Weighted Anderson clusters for the spin-(½, 1, ½) Heisenberg triangular tube

Each cell n ∈ ℤ has spins aₙ, bₙ and cₙ of lengths ½, 1 and ½ (ħ = 1), and

H = Σₙ [aₙ·aₙ₊₁ + bₙ·bₙ₊₁ + cₙ·cₙ₊₁ + aₙ·bₙ + bₙ·cₙ + aₙ·cₙ].

Bound the ground-state energy per cell, e, by sharing each coupling among its copies in a finite cluster, equally and then optimally.

Gaps come from the printed, rounded bounds.

If the translates of K add up to H, then e is at least K's lowest level. All bounds are verified and rounded outwards. On the consecutive sites a₁, b₁, c₁, a₂, b₂, c₂ (written a₁…c₂), equal shares give

K = a₁·a₂ + b₁·b₂ + c₁·c₂ + (1/2) (a₁·b₁ + a₂·b₂ + b₁·c₁ + b₂·c₂ + a₁·c₁ + a₂·c₂).

The sectors of K begin at −3.983 for total spin 0 (6 multiplets), −3.157 for 1 (13), −1.825 for 2 (11), 0.043 for 3 (5) and 2.75 for 4 (1). So e ≥ −3.983.

On b₁…b₃, equal shares give

K = a₂·a₃ + (1/2) (b₁·b₂ + b₂·b₃ + a₂·b₂ + a₃·b₃ + b₁·c₁ + b₂·c₂) + c₁·c₂ + a₂·c₂.

The lowest sectors of K begin at −3.359 for total spin 0 (13 multiplets), −3.5661 for 1 (30), −2.604 for 2 (29) and −1.223 for 3 (17). So e ≥ −3.567.

The lowest multiplet has ⟨a₂·b₂⟩ = −0.43 and ⟨a₃·b₃⟩ = −0.53; ⟨b₁·c₁⟩ = −0.53 and ⟨b₂·c₂⟩ = −0.43. To first order, moving part of a positive coupling to a copy with a higher mean raises the level. Optimizing and rounding gives

K = a₂·a₃ + 0.5 b₁·b₂ + 0.5 b₂·b₃ + c₁·c₂ + 0.75 a₂·b₂ + 0.25 a₃·b₃ + 0.25 b₁·c₁ + 0.75 b₂·c₂ + a₂·c₂.

The lowest sectors of K begin at −3.059 for total spin 0, −3.5364 for 1, −2.736 for 2 and −1.631 for 3. So e ≥ −3.537. This cluster's −3.536 in the table below uses the shares before rounding.

Matrix-product states of bond dimension χ give e ≤ −2.699 (χ = 2), −2.858 (χ = 4), −2.993 (χ = 8), −3.024 (χ = 16), −3.037 (χ = 32) and −3.040 (χ = 48). For 8 of the 17 clusters tried, picked by their results, the table has the lower bound with equal shares, that level's total spin, and the bound with optimized shares. A gap is the distance to −3.040 as a fraction of |e| ≈ 3.040.

cluster | spins | states | equal shares | total spin | gap | optimized | gap | time
a₁…c₂ | 6 | 144 | −3.983 | 0 | 31% | −3.983 | 31% | 0.03 s
b₁…b₃ | 7 | 432 | −3.567 | 1 | 17% | −3.536 | 16% | 0.04 s
c₁…a₄ | 8 | 576 | −3.556 | 0 | 17% | −3.524 | 16% | 0.06 s
a₁…b₃ | 8 | 864 | −3.502 | ½ | 15% | −3.398 | 12% | 0.1 s
b₁…c₃ | 8 | 864 | −3.502 | ½ | 15% | −3.398 | 12% | 0.2 s
b₁…a₄ | 9 | 1728 | −3.336 | 1 | 9.7% | −3.238 | 6.5% | 0.3 s
b₁…b₄ | 10 | 5184 | −3.425 | 0 | 13% | −3.214 | 5.7% | 0.9 s
a₁…b₄ | 11 | 10368 | −3.305 | ½ | 8.7% | −3.179 | 4.6% | 1 s

So −3.179 ≤ e ≤ −3.040. The lower bound comes from the row a₁…b₄, whose shares are listed below. Optimized, b₁…a₄ already beats the −3.305 of eleven spins with equal shares.

On a₁…b₄, the rounded shares below, listed from left to right, prove e ≥ −3.179. At the optimum, some state of the lowest level gives all copies of a term one mean. The means are uncertified.

term | copies' means at equal shares | new shares | common mean at the optimum | trial state
aₙ·aₙ₊₁ | −0.51, −0.36, −0.45 | 0.31, 0.5, 0.19 | −0.412 | −0.373
bₙ·bₙ₊₁ | −1.43, −1.18, −1.42 | 0.26, 0.49, 0.25 | −1.305 | −1.198
cₙ·cₙ₊₁ | −0.42, −0.46 | 0.49, 0.51 | −0.420 | −0.373
aₙ·bₙ | −0.55, −0.45, −0.50, −0.75 | 0.04, 0.52, 0.43, 0.01 | −0.565 | −0.619
bₙ·cₙ | −0.73, −0.50, −0.60 | 0.04, 0.63, 0.33 | −0.575 | −0.619
aₙ·cₙ | 0.11, 0.04, 0.11 | 0.16, 0.35, 0.49 | 0.099 | 0.143

Periodic rings have the uncertified energies per cell −2.5046 for 3 cells (above [−3.179, −3.040]) and −3.1688 for 4 (inside).

With coupling J on aₙ·cₙ, the cluster b₁…b₃ has these rounded best shares. The upper bounds use χ ≤ 16.

J | equal-share bound | shares of bₙ·bₙ₊₁ | aₙ·bₙ | bₙ·cₙ | e ≥ | e ≤
0.25 | −3.618 | 0.5, 0.5 | 0.75, 0.25 | 0.25, 0.75 | −3.591 | −3.163
0.5 | −3.591 | 0.5, 0.5 | 0.75, 0.25 | 0.25, 0.75 | −3.563 | −3.112
1.5 | −3.675 | 0.5, 0.5 | 0.75, 0.25 | 0.25, 0.75 | −3.571 | −2.982
2 | −4.020 | 0.5, 0.5 | 1, 0 | 0, 1 | −3.686 | −3.170